Do 5pσ and 6gσ cross in SN²²⁺?

An electron in ℝ³ has H = −½Δ − 16/r_A − 7/r_B in atomic units, with A and B fixed R apart. In ξ = (r_A+r_B)/R and η = (r_B−r_A)/R, the level 5pσ has axial angular momentum m = 0, 3 nodes in ξ and one node in η, and 6gσ has m = 0, one node in ξ and 4 nodes in η (the names are those of the united atom). Are their energies E(R) ever equal?

Bounds are rounded outwards (lower ones down, upper ones up). The column "apart by at least" and the percentage come from the printed bounds.

5pσ starts from charge 23's 5p as −529/50 − 63.20R². 4sσ and 5pσ never cross, so at large R they end at −8 (n = 4 on A) and −128/25 (n = 5 on A), 5pσ with parabolic numbers n₁ = 3, n₂ = 1. There it is about −128/25 − 7/R + 105/(16R²).
6gσ starts from charge 23's 6g as −529/72 − 0.7916R². 2sσ, 3pσ, 4dσ, 5fσ and 6gσ never cross, so at large R they end at −32 (n = 2 on A), −128/9 (n = 3 on A), −8 (n = 4 on A), −49/8 (n = 2 on B) and −128/25 (n = 5 on A), 6gσ with parabolic numbers n₁ = 1, n₂ = 3. There it is about −128/25 − 7/R − 105/(16R²).
These series put 5pσ lower at small R and 6gσ lower at large R.

With E = −2p²/R², 2r_Ar_B(H−E) is the sum of X = −∂(ξ²−1)∂ + p²(ξ²−1) − 23Rξ on ξ > 1 and Y = −∂(1−η²)∂ + p²(1−η²) − 9Rη on |η| < 1. 5pσ pairs X's fourth eigenvalue α with Y's second β, and 6gσ the second with the fifth. As α + β grows with p and vanishes at the level, a level is above a trial energy exactly when its α + β > 0 there. On Laguerre and Legendre series, X and Y are diagonal plus a sum of squares. Dropping the squares beyond a cut gives exact floors under α and β, and zeroing the coefficients beyond it gives ceilings.
At R = 0.8 and p = 1.65, 5pσ has α ≤ −5.8 and β ≤ 4.4, so α + β ≤ −1.4; 6gσ has α ≥ −20.7 and β ≥ 21.6, so α + β ≥ 0.9. So 5pσ < −2(1.65/0.8)² < 6gσ.
At R = 1.2 and p = 2.5, 5pσ has α ≥ −4 and β ≥ 5, so α + β ≥ 1; 6gσ has α ≤ −25 and β ≤ 24, so α + β ≤ −1. So 6gσ < −2(2.5/1.2)² < 5pσ.
Hence they cross between 0.8 and 1.2. At 1.2, cuts at N Laguerre and L Legendre terms give:
N | L | 6gσ | 5pσ | apart by at least | time
5 | 6 | [−10.1, −8.9] | [−8.3, −8.2] | 0.6 | 6 ms
5 | 8 | [−9.264, −9.226] | [−8.256, −8.239] | 0.97 | 6 ms

Bisecting [0.8, 1.2], with cuts that enclose each level to 1/30 of their difference before rounding:
R | 5pσ | 6gσ | lower | N, L (each the larger of the two levels')
1 | [−8.580, −8.578] | [−8.664, −8.662] | 6gσ | 6, 9
0.9 | [−8.78, −8.77] | [−8.35, −8.33] | 5pσ | 6, 8
0.95 | [−8.68, −8.67] | [−8.50, −8.49] | 5pσ | 6, 9
0.98 | [−8.616, −8.615] | [−8.598, −8.597] | 5pσ | 6, 9
0.99 | [−8.599, −8.597] | [−8.631, −8.629] | 6gσ | 6, 9
0.985 | [−8.6066, −8.6064] | [−8.6138, −8.6137] | 6gσ | 6, 10
0.982 | [−8.6122, −8.6119] | [−8.6039, −8.6038] | 5pσ | 6, 10
A crossing lies in [0.982, 0.985], a range of 0.31%. The product RE falls as R grows, by the virial theorem, so the energy there is between 0.985×(−8.6065)/0.982 ≥ −8.633 and 0.982×(−8.612)/0.985 ≤ −8.585, using long cuts for 5pσ's floor at 0.985 and its ceiling at 0.982.

There, uncertified, 5pσ has kinetic energy 6.78, ⟨ξ⟩ = 2.42 and ⟨η⟩ = 0.29 in its eigenfunctions of X and Y, and 6gσ has 11.83, 1.92 and −0.11, so the slopes differ by 5.05/0.982 ≈ 5.1. Both have m = 0, yet the non-crossing rule fails, because α is a further conserved quantity: about −5.02 for 5pσ and −22.6 for 6gσ.

Since RE falls, on a stretch [x, y] the difference 5pσ − 6gσ is at least (y × 5pσ's floor at y − x × 6gσ's ceiling at x)/y:
on [1.87, 2.5], (1.87×9.6 − 2.5×7.1)/2.5 ≥ 0.0808;
on [1.52, 1.87], (1.52×9.6 − 1.87×7.6)/1.87 ≥ 0.203;
on [1.32, 1.52], (1.32×9.4 − 1.52×7.9)/1.52 ≥ 0.263;
on [1.2, 1.32], (1.2×9.2 − 1.32×8.1)/1.32 ≥ 0.263.
That excludes a crossing from 1.2 to 2.5.